A correlation in the repulsive lattice gas on a two-dimensional net with coordination 3 and 4

The infinite net has sites A, B, C and D in each cell (x,y). The bonds are A–B(−1,0), A–C, A–C(0,−1), B–D, B–D(0,−1), C–D, C–D(0,−1) and their translates, where a bare letter means cell 0. Each site holds n = 0 or 1 particles. The Boltzmann weight has a factor (1/3)^(nᵢnⱼ) for each bond and 3^nᵢ for each site. Bound ⟨nᵢnⱼ⟩ on sites B and C(1,−1), averaged over the lattice's symmetries, in any periodic Gibbs state.

Bounds are rounded outwards (lower ones down, upper ones up), and the gaps between them come from the printed numbers.

Averaging over lattice symmetries keeps a state Gibbs. In a Gibbs state any finite set of free sites has Boltzmann probabilities given its boundary (the Dobrushin–Lanford–Ruelle equations), but the boundary's distribution is unknown. So any quantity's average lies between its least and greatest conditional mean, and terms that average to zero by symmetry may be added to it first. The tables give these conditional means, with one boundary state for each distinct row of means, and in each ⟨X⟩ is the wanted average.

Let site 0 = A be free, with the boundary 1 = B(−1,0), 2 = C, 3 = C(0,−1). Take X = (n₁n₂ + n₁n₃)/2, Y = n₀ and V = n₁. By symmetry ⟨Y⟩ = ⟨V⟩.
boundary | odds 0:1 | X | Y | V | X + (11/18)(Y − V)
000 | 1:3 | 0 | 3/4 | 0 | 11/24
001 | 1:1 | 0 | 1/2 | 0 | 0.306
011 | 3:1 | 0 | 1/4 | 0 | 0.153
100 | 1:1 | 0 | 1/2 | 1 | −0.306
101 | 3:1 | 1/2 | 1/4 | 1 | 0.042
111 | 9:1 | 1 | 1/10 | 1 | 0.450
X is least at 000, 001 and two other rows, so ⟨X⟩ ≥ 0. X + (11/18)(Y − V) is greatest at 000, so ⟨X⟩ ≤ 11/24.

Let sites 0 = C(0,−1) and 1 = A be free, with the boundary 2 = A(0,−1), 3 = D(0,−1), 4 = D(0,−2), 5 = B(−1,0), 6 = C. Take X = n₀n₅, Y = n₁, V = n₅ and W = n₅n₆. By symmetry ⟨Y⟩ = ⟨V⟩ and ⟨X⟩ = ⟨W⟩.
boundary | odds 00:01:10:11 | X | Y | V | W | X + (1/12)(Y − V) − (1/124)(X − W) | X + (5/11)(Y − V) − (1/23)(X − W)
00000 | 1:3:3:3 | 0 | 3/5 | 0 | 0 | 0.050 | 0.273
00001 | 1:1:3:1 | 0 | 1/3 | 0 | 0 | 0.028 | 0.152
00010 | 1:1:3:1 | 2/3 | 1/3 | 1 | 0 | 0.606 | 0.335
00011 | 3:1:9:1 | 5/7 | 1/7 | 1 | 1 | 0.645 | 597/1771
00100 | 1:3:1:1 | 0 | 2/3 | 0 | 0 | 0.056 | 0.303
00101 | 3:3:3:1 | 0 | 2/5 | 0 | 0 | 0.033 | 0.182
00110 | 3:3:3:1 | 2/5 | 2/5 | 1 | 0 | 0.347 | 0.110
00111 | 9:3:9:1 | 5/11 | 2/11 | 1 | 1 | 0.391 | 0.106
01100 | 3:9:1:1 | 0 | 5/7 | 0 | 0 | 0.060 | 0.325
01101 | 9:9:3:1 | 0 | 5/11 | 0 | 0 | 0.038 | 0.207
01110 | 9:9:3:1 | 2/11 | 5/11 | 1 | 0 | 0.135 | −0.074
01111 | 27:9:9:1 | 5/23 | 5/23 | 1 | 1 | 0.158 | −0.104
11100 | 9:27:1:1 | 0 | 14/19 | 0 | 0 | 0.061 | 0.335
11101 | 27:27:3:1 | 0 | 14/29 | 0 | 0 | 0.040 | 0.219
11110 | 27:27:3:1 | 2/29 | 14/29 | 1 | 0 | 91/3596 | −0.169
11111 | 81:27:9:1 | 5/59 | 14/59 | 1 | 1 | 0.029 | −0.222
X + (1/12)(Y − V) − (1/124)(X − W) is least at 11110, so ⟨X⟩ ≥ 91/3596. X + (5/11)(Y − V) − (1/23)(X − W) is greatest at 00011, so ⟨X⟩ ≤ 597/1771.

Let sites 0 = C(0,−1), 1 = B(−1,0) and 2 = A be free, with the boundary 3 = A(0,−1), 4 = D(0,−1), 5 = D(0,−2), 6 = D(−1,0), 7 = D(−1,−1), 8 = C. Take X = n₀n₁, Y = n₁, V = n₂ and W = n₁n₈. By symmetry ⟨Y⟩ = ⟨V⟩ and ⟨X⟩ = ⟨W⟩.
boundary | odds 000:001:010:011:100:101:110:111 | X | Y | V | W | X − (1/11)(Y − V) − (1/36)(X − W) | X − (8/17)(Y − V) − (1/10)(X − W)
000000 | 1:3:3:3:3:3:9:3 | 3/7 | 9/14 | 3/7 | 0 | 0.397 | 339/1190
000001 | 1:1:3:1:3:1:9:1 | 1/2 | 7/10 | 1/5 | 7/10 | 0.460 | 0.2847
000010 | 1:3:1:1:3:3:3:1 | 1/4 | 3/8 | 1/2 | 0 | 0.254 | 0.284
000011 | 3:3:3:1:9:3:9:1 | 5/16 | 7/16 | 1/4 | 7/16 | 0.299 | 0.237
000110 | 3:9:1:1:9:9:3:1 | 1/9 | 1/6 | 5/9 | 0 | 0.143 | 0.283
000111 | 9:9:3:1:27:9:9:1 | 5/34 | 7/34 | 5/17 | 7/34 | 0.157 | 0.194
001000 | 1:3:3:3:1:1:3:1 | 1/4 | 5/8 | 1/2 | 0 | 0.232 | 0.166
001001 | 3:3:9:3:3:1:9:1 | 5/16 | 11/16 | 1/4 | 11/16 | 0.283 | 0.144
001010 | 3:9:3:3:3:3:3:1 | 1/7 | 5/14 | 4/7 | 0 | 0.158 | 0.229
001011 | 9:9:9:3:9:3:9:1 | 5/26 | 11/26 | 4/13 | 11/26 | 0.188 | 0.161
001110 | 9:27:3:3:9:9:3:1 | 1/16 | 5/32 | 5/8 | 0 | 0.103 | 0.277
001111 | 27:27:9:3:27:9:9:1 | 5/56 | 11/56 | 5/14 | 11/56 | 0.107 | 0.176
011000 | 3:9:9:9:1:1:3:1 | 1/9 | 11/18 | 5/9 | 0 | 0.103 | 0.074
011001 | 9:9:27:9:3:1:9:1 | 5/34 | 23/34 | 5/17 | 23/34 | 0.127 | 0.020
011010 | 9:27:9:9:3:3:3:1 | 1/16 | 11/32 | 5/8 | 0 | 0.086 | 0.189
011011 | 27:27:27:9:9:3:9:1 | 5/56 | 23/56 | 5/14 | 23/56 | 0.093 | 0.096
011110 | 27:81:9:9:9:9:3:1 | 1/37 | 11/74 | 25/37 | 0 | 0.074 | 0.272
011111 | 81:81:27:9:27:9:9:1 | 5/122 | 23/122 | 25/61 | 23/122 | 0.065 | 0.160
111000 | 9:27:27:27:1:1:3:1 | 1/24 | 29/48 | 7/12 | 0 | 367/9504 | 0.028
111001 | 27:27:81:27:3:1:9:1 | 5/88 | 59/88 | 7/22 | 59/88 | 0.042 | −0.048
111010 | 27:81:27:27:3:3:3:1 | 1/43 | 29/86 | 28/43 | 0 | 0.051 | 0.169
111011 | 81:81:81:27:9:3:9:1 | 5/146 | 59/146 | 28/73 | 59/146 | 0.043 | 0.062
111110 | 81:243:27:27:9:9:3:1 | 1/100 | 29/200 | 7/10 | 0 | 0.060 | 0.270
111111 | 243:243:81:27:27:9:9:1 | 1/64 | 59/320 | 7/16 | 59/320 | 0.043 | 0.152
X − (1/11)(Y − V) − (1/36)(X − W) is least at 111000, so ⟨X⟩ ≥ 367/9504. X − (8/17)(Y − V) − (1/10)(X − W) is greatest at 000000, so ⟨X⟩ ≤ 339/1190.

Using every such identity gives a linear program for the boundary states' probabilities. Each row below adds one set of free sites, which replaces any that it contains. Gaps are relative to |⟨nᵢnⱼ⟩|, which is 0.193 at the last row's midpoint.
region added | unknowns | ⟨nᵢnⱼ⟩ ≥ | ⟨nᵢnⱼ⟩ ≤ | gap | time
each single site | 16 | 0.000 | 0.424 | 220% | 0.01 s
B(−1,0), A | 17 | 0.081 | 0.298 | 112% | <0.01 s
C(0,−1), A | 39 | 0.107 | 0.262 | 80% | 0.01 s
D(0,−1), C | 75 | 0.108 | 0.262 | 80% | 0.03 s
C(0,−1), B(−1,0), A | 100 | 0.153 | 0.233 | 41% | 0.03 s
A, C, A(0,1) | 136 | 0.154 | 0.231 | 40% | 0.04 s
B(0,−1), C(0,−1), D(0,−1), A | 136 | 0.159 | 0.222 | 33% | 0.04 s
B(−1,0), A, C, B(−1,1), A(0,1) | 108 | 0.165 | 0.217 | 27% | 0.03 s
D(0,−1), A, B, C, D, A(0,1) | 144 | 0.169 | 0.212 | 22% | 0.07 s
D(0,−1), A, B, C, D, A(1,0), A(0,1) | 208 | 0.173 | 0.212 | 20% | 0.2 s

In row 9, the range is [0.015, 0.461] from one region and its own symmetries alone, [0.152, 0.235] with identities between single sites and [0.167, 0.213] with those between pairs. The largest shifts, in total variation, that each neighbour alone can cause in a site's distribution sum to as much as 4×1/4 = 1.00, so Dobrushin's criterion does not apply. With the weight (1/3)^(nᵢnⱼ) changed to w^(nᵢnⱼ), row 9 gives [0.112, 0.225] at w = 1/8, [0.130, 0.213] at w = 1/5, [0.234, 0.251] at w = 1/2 and [0.325, 0.330] at w = 2/3.